A one-dimensional cluster A₂B₂ with contact forces

The real line holds two bosons A of mass 4 and two bosons B of mass 1. H = Σpᵢ²/2mᵢ + Σgᵢⱼδ(xᵢ − xⱼ) over six pairs (ħ = 1), where g(AA) = −1, g(AB) = −4 and g(BB) = −3. Is A₂B₂ stable, and where is the bottom E of its spectrum?

Decimal bounds, including those on the margin of stability, are rounded outwards (lower ones down, upper ones up). Percentages come from the printed bounds.

A pair of reduced mass μ has the cusp exp(−κ|x|), with κ = −μg: κ(AA) = 1 × 2 = 2, κ(AB) = 4 × 4/5 = 16/5 and κ(BB) = 3 × 1/2 = 3/2. So A₂ is bound at −½ × 2 × 1 = −1, AB is bound at −½ × 16/5 × 4 = −32/5 and B₂ is bound at −½ × 3/2 × 3 = −9/4.

Hall–Post: the internal kinetic energy is the sum of the pairs' relative ones with weights (mᵢ + mⱼ)/10, and each weight divides that pair's energy. That gives E ≥ −1/(4/5) − 4 × (32/5)/(1/2) − (9/4)/(1/5) = −637/10 = −63.7000.

Barta: E is at least the least Hψ/ψ of any positive ψ. The product ψ of the six cusps cancels every δ, and decays in each gap at the rate a = Σκ of the pairs spanning it. With vᵢ = −∂ᵢ ln ψ/mᵢ, the four orderings up to reflection have
ordering | a | v | Hψ/ψ = −Σ½mv² | probability
AABB | 42/5, 64/5, 79/10 | −21/10, −11/10, 49/10, 79/10 | −441/50 − 121/50 − 2401/200 − 6241/200 = −1089/20 | 0.2787
ABAB | 42/5, 99/10, 79/10 | −21/10, −3/2, 1/2, 79/10 | −441/50 − 9/8 − 1/2 − 6241/200 = −833/20 | 0.3603
ABBA | 42/5, 99/10, 42/5 | −21/10, −3/2, 3/2, 21/10 | −441/50 − 9/8 − 9/8 − 441/50 = −1989/100 | 0.1694
BAAB | 79/10, 99/10, 79/10 | −79/10, −1/2, 1/2, 79/10 | −6241/200 − 1/2 − 1/2 − 6241/200 = −6341/100 | 0.1916
The least value, in BAAB, proves E ≥ −6341/100 = −63.4100. The probabilities go as 1/Πa, halved for ABBA and BAAB with no separate mirror image, and averaging with their unrounded values gives E ≤ −45.6986.

The v need not be a gradient. Squaring ∂ᵢ + mᵢvᵢ proves E ≥ −max Σ½mv² whenever the separation speeds of two neighbours, before and after their exchange, add up to at least −2g: 2 for AA, 8 for AB and 6 for BB. The optimum rounds to this, with v reversed and negated in mirror images.
ordering | v | Σ½mv²
AABB | −2, −1, 4.48, 7.48 | 48.0104
ABAB | −2.86, −1.22, 1.3, 7.42 | 48.0116
ABBA | −3.38, −1.5, 1.5, 3.38 | 47.9476
BAAB | −6.86, −0.5, 0.5, 6.86 | 48.0596
In AABB, for instance, AA has 2 × 1 = 2, AB has 5.48 + 2.52 = 8 with ABAB and BB has 2 × 3 = 6. Hence E ≥ −48.0596.

For an upper bound, let the rate in a gap depend freely on the two groups that it separates: a = 10 for A–AB₂, 7.4 for B–A₂B, 12.3 for A₂–B₂ and 11.2 for AB–AB.
ordering | probability, rounded to sum to 1 | v | Σ½mv² | contacts Σga
AABB | 0.3080 | −2.5, −0.575, 4.9, 7.4 | 52.55 | −10 − 49.2 − 22.2 = −81.4
ABAB | 0.3383 | −2.5, −1.2, 0.95, 7.4 | 42.41 | −40 − 44.8 − 29.6 = −114.4
ABBA | 0.1252 | −2.5, −1.2, 1.2, 2.5 | 26.44 | −40 − 33.6 − 40 = −113.6
BAAB | 0.2285 | −7.4, −0.95, 0.95, 7.4 | 58.37 | −29.6 − 11.2 − 29.6 = −70.4
The unrounded entries give E ≤ −46.8993, and sums of 3, 8 and 24 such functions, with identical particles told apart and then symmetrized, give −46.9904, −47.2517 and −47.2779 (1.4 s).

Against E ≤ −47.2779, relative gaps are 35% for Hall–Post, 34% for Barta and 1.6% for the unrounded v, whose bound is −48.0183 (10 ms). Uncertified, the optimum's multipliers (and the trial state) give probability 0.316 (0.335) to ABAB, 0.334 (0.317) to AABB and 0.263 (0.239) to BAAB, the trial state's three likeliest orderings, while ⟨δ⟩ is 5.00 (5.44) for AA, 4.98 (4.88) for AB and 3.80 (3.72) for BB.

The same bound on the fragments gives thresholds of at least −19.4900 for A + AB₂, at least −18.8151 for B + A₂B, −64/5 for AB + AB and −13/4 for A₂ + B₂. So A₂B₂ is stable, by at least 27.7879, or about 59% of |E|.